Ising triangular-lattice fragment of five spins with a mode that reaches one spin

With Pauli matrices X, Y, Z, and no cut-off on the quanta, whose energy is the unit,
H = h + a†a + gV(a + a†), g = 0.8,
h = X₁ + X₂ + X₃ + X₄ + X₅ − 0.5(Z₁Z₂ + Z₁Z₃ + Z₂Z₃ + Z₂Z₄ + Z₂Z₅ + Z₃Z₄ + Z₄Z₅),
V = X₅.
Enclose the lowest energy E.

Bounds are rounded outwards (lower ones down, upper ones up). Gaps come from the printed numbers.

h has the lowest level −5.642. With |A|² = A†A, dropping |a + gV|² leaves h − 0.64V² ≥ −6.283, where
V² = 1.
The bound ignores the commutators
C = [h, V] = −i(Z₂Y₅ + Z₄Y₅),
D = [V, C] = 2(Z₂Z₅ + Z₄Z₅),
C†C = 2 + 2Z₂Z₄.

Eigenstates have ⟨[H, Va]⟩ = ⟨(C − V)a − gV²⟩ = 0. Adding cg times this and its adjoint turns the square into |a + g(1 − c)V − gcC|², and leaves h − g²[(1 + c²)V² − c(1 − c)D + c²C†C]. Its lowest level, a lower bound on E for any c, is at least −6.255 at c = 0.03, −6.242 at 0.05, −6.223 at 0.1, −6.224 at 0.15 and −6.244 at 0.2 (near the best of eleven values tried, 10 ms in all). For c = 0.1 the operator is
h − 0.6464V² + 0.0576D − 0.0064C†C = −0.6592 + X₁ + X₂ + X₃ + X₄ + X₅ − 0.5(Z₁Z₂ + Z₁Z₃ + Z₂Z₃ + Z₃Z₄) − 0.5128Z₂Z₄ − 0.3848(Z₂Z₅ + Z₄Z₅).

The adiabatic bound works with the coordinate q = (a + a†)/2 instead. The zero-point energy of an oscillator of frequency κ gives a†a ≥ (1 − κ²)q² − (1 − κ)/2, and what is left can be minimized at each q. The lowest level of h + 1.6qV is concave in q, so it lies above its chords, and its slope is at most 1.6 in size. At q = −1, −0.8, …, 1 it is at least −5.309, −5.076, −4.937, −5.13, −5.373, −5.643, −5.928, −6.223, −6.524, −6.829, −7.137. With κ = 0.35 the worst piece is −5.597 − 1.54q + 0.8775q² − 0.325, at q ≈ 0.877, so E ≥ −6.598. A finer and wider grid gives −6.597 at κ = 0.35, and a coherent state at q = 0.75 gives E ≤ −6.189.

Ritz gives −6.030 with 1 quantum, −6.154 with 2, −6.1980 with 4 and −6.1995888 with 8. From below, E ≥ x if every 32×32 pivot Fₙ = h + n − x − (n + 1)g²VFₙ₊₁⁻¹V is positive, where a completed square shows Fₙ ≥ n/2 for large n. With that and Ritz at 16 quanta, E is in [−6.1995891, −6.1995890] (60 ms). Relative to the shift from h's level (≈ 0.558) the gaps are 15% (square), 4.2% (commutator) and 71% (adiabatic).

uncertified means | h | D | C†C
lowest level at c = 0 | −5.64 | 1.64 | 2.96
at c = 0.1 | −5.63 | 1.31 | 2.90
Ritz state, with ⟨a†a⟩ ≈ 0.57 | −5.61 | 1.05 | 2.87

As g varies, with the lower bounds on the left:
g | square | commutator (c) | adiabatic (κ) | E | coherent state
0.2 | −5.683 | −5.678 (0.15) | −5.828 (0.82) | [−5.675, −5.674] | −5.672
0.4 | −5.803 | −5.784 (0.15) | −6.043 (0.65) | [−5.776, −5.775] | −5.768
0.6 | −6.003 | −5.965 (0.15) | −6.295 (0.45) | [−5.949, −5.948] | −5.938
0.8 | −6.283 | −6.223 (0.1) | −6.597 (0.35) | [−6.200, −6.199] | −6.189
1.2 | −7.083 | −6.975 (0.1) | −7.404 (0.15) | [−6.953, −6.952] | −6.945
1.6 | −8.203 | −8.072 (0.05) | −8.516 (0.1) | [−8.044, −8.043] | −8.039